Necessary and sufficient conditions for the finite-range well (1 − r²)²/r^(3/2) to bind

In the continuum in three dimensions, H = −∇² − g v(r) (ħ = 1, mass ½), with v(r) = (1 − r²)²/r^(3/2) for r < 1 and v = 0 beyond. For angular momenta ℓ = 0, 1, 2, 3, 5, 7 and 8, bound the coupling at which the first bound state appears.

Bounds and their coefficients are rounded outwards (lower bounds down, sufficient couplings up). The table of lower bounds and the errors come from the printed numbers.

With t = ln r and λ = ℓ + ½, a sector binds exactly when some w(t), which stands for √r times the radial function, has ∫(w′² + λ²w²) dt < g∫q w² dt, where q = r²v. Hölder's inequality and the sharp Sobolev inequality on the line then require g^p I(p) ≥ C(2λ)^(2p−1), with I(p) = ∫q^p dt and C = p^p Γ(p)²/((p − 1)^(p−1) Γ(2p)) (Glaser–Martin–Grosse–Thirring). p = 1 is Bargmann's condition.

I(1) = ∫₀¹ [1/√r − 2r^(3/2) + r^(7/2)] dr = 2 − 4/5 + 2/9 = 64/45 ≈ 1.42222, so g ≥ 45λ/32
I(5/4) ≈ 0.999459, so g ≥ 2.5795λ^(6/5)
I(3/2) ≈ 0.725855, so g ≥ 3.1618λ^(4/3)
I(2) = ∫₀¹ [1 − 4r² + 6r⁴ − 4r⁶ + r⁸] dr = 1 − 4/3 + 6/5 − 4/7 + 1/9 = 128/315 ≈ 0.406349, so g ≥ 3.6228λ^(3/2)
I(3) = ∫₀¹ [√r − 6r^(5/2) + 15r^(9/2) − 20r^(13/2) + 15r^(17/2) − 6r^(21/2) + r^(25/2)] dr = 2/3 − 12/7 + 30/11 − 8/3 + 30/19 − 12/23 + 2/27 = 131072/908523 ≈ 0.144269, so g ≥ 3.6817λ^(5/3)
I(4) = ∫₀¹ [r − 8r³ + 28r⁵ − 56r⁷ + 70r⁹ − 56r¹¹ + 28r¹³ − 8r¹⁵ + r¹⁷] dr = 1/2 − 2 + 14/3 − 7 + 7 − 14/3 + 2 − 1/2 + 1/18 = 1/18 ≈ 0.0555556, so g ≥ 3.5343λ^(7/4)
I(6) = ∫₀¹ [r² − 12r⁴ + 66r⁶ − 220r⁸ + 495r¹⁰ − 792r¹² + 924r¹⁴ − 792r¹⁶ + 495r¹⁸ − 220r²⁰ + 66r²² − 12r²⁴ + r²⁶] dr = 1/3 − 12/5 + 66/7 − 220/9 + 45 − 792/13 + 308/5 − 792/17 + 495/19 − 220/21 + 66/23 − 12/25 + 1/27 = 4194304/456326325 ≈ 0.00919146, so g ≥ 3.2598λ^(11/6)
p → ∞ is Hardy's bound. q peaks at r ≈ 0.333, where dq/dr = 1/(2√r) − 5r^(3/2) + 9r^(7/2)/2 vanishes, and q ≤ 0.45618 gives g ≥ 2.1921λ².

The resulting lower bounds on g are:
ℓ | p = 1 | 5/4 | 3/2 | 2 | 3 | 4 | 6 | ∞
0 | 0.703 | 1.12 | 1.254 | 1.280 | 1.15 | 1.05 | 0.914 | 0.548
1 | 2.10 | 4.19 | 5.42 | 6.65 | 7.23 | 7.18 | 6.85 | 4.93
2 | 3.51 | 7.74 | 10.7 | 14.3 | 16.95 | 17.56 | 17.48 | 13.7
3 | 4.92 | 11.5 | 16.8 | 23.7 | 29.7 | 31.6 | 32.40 | 26.8
5 | 7.73 | 19.9 | 30.6 | 46.7 | 63.0 | 69.8 | 74.2 | 66.3
7 | 10.5 | 28.9 | 46.4 | 74.4 | 105 | 120 | 131.0 | 123
8 | 11.9 | 33.6 | 54.8 | 89.7 | 130 | 149 | 164.8 | 158

As v never rises, the s wave also needs √g ∫√v dr ≥ π/2 (Calogero–Cohn), and ∫√v dr ≈ 3.55556 gives g ≥ 0.19.

Any trial w gives a sufficient coupling, the left side's integral over the right's. Calogero's has a kink at r = R, and the Sobolev optimizers are smooth.
ℓ = 0: √min(r/R, R/r) with R = 0.22 gives 1/0.59748, or 1.68. sech(ln(r/0.16)/2) gives (4/3)/0.982917, or 1.357.
ℓ = 1: min(r/R, R/r)^(3/2) with R = 0.28 gives 3/0.27375, or 10.96. sech²(3 ln(r/0.23)/4) gives (24/5)/0.642635, or 7.470.
ℓ = 2: min(r/R, R/r)^(5/2) with R = 0.31 gives 5/0.17464, or 28.7. sech³(5 ln(r/0.26)/6) gives (64/7)/0.508792, or 17.97.
ℓ = 3: min(r/R, R/r)^(7/2) with R = 0.33 gives 7/0.12727, or 55.1. sech⁵(7 ln(r/0.27)/10) gives (512/33)/0.472536, or 32.84.
ℓ = 5: min(r/R, R/r)^(11/2) with R = 0.33 gives 11/0.082163, or 133.9. sech⁸(11 ln(r/0.29)/16) gives (32768/1105)/0.391835, or 75.69.
ℓ = 7: min(r/R, R/r)^(15/2) with R = 0.33 gives 15/0.060519, or 248. sech⁸(15 ln(r/0.3)/16) gives (98304/2431)/0.297069, or 136.13.
ℓ = 8: min(r/R, R/r)^(17/2) with R = 0.33 gives 17/0.053459, or 319. sech⁸(17 ln(r/0.31)/16) gives (32768/715)/0.264523, or 173.26.

A validated node count gives the true thresholds, and relative errors are measured from the middle of its interval. The table has them for the better upper bound and for the best finite p above. Its last columns share out the latter's loss, unless that is negligible, between the two inequalities, in the true state (uncertified).
ℓ | between | upper bound's error | p | its error | Hölder's share | Sobolev's
0 | 1.3399 and 1.3400 | 1.3% | 2 | 4.5% | 81% | 19%
1 | 7.4163 and 7.4164 | 0.72% | 3 | 2.5% | 78% | 22%
2 | 17.868 and 17.869 | 0.57% | 4 | 1.7% | 74% | 26%
3 | 32.687 and 32.688 | 0.47% | 6 | 0.88% | 69% | 31%
5 | 75.453 and 75.454 | 0.31% | 6 | 1.7% | 65% | 35%
7 | 135.743 and 135.744 | 0.28% | 6 | 3.5% | 59% | 41%
8 | 172.463 and 172.464 | 0.46% | 6 | 4.4% | 58% | 42%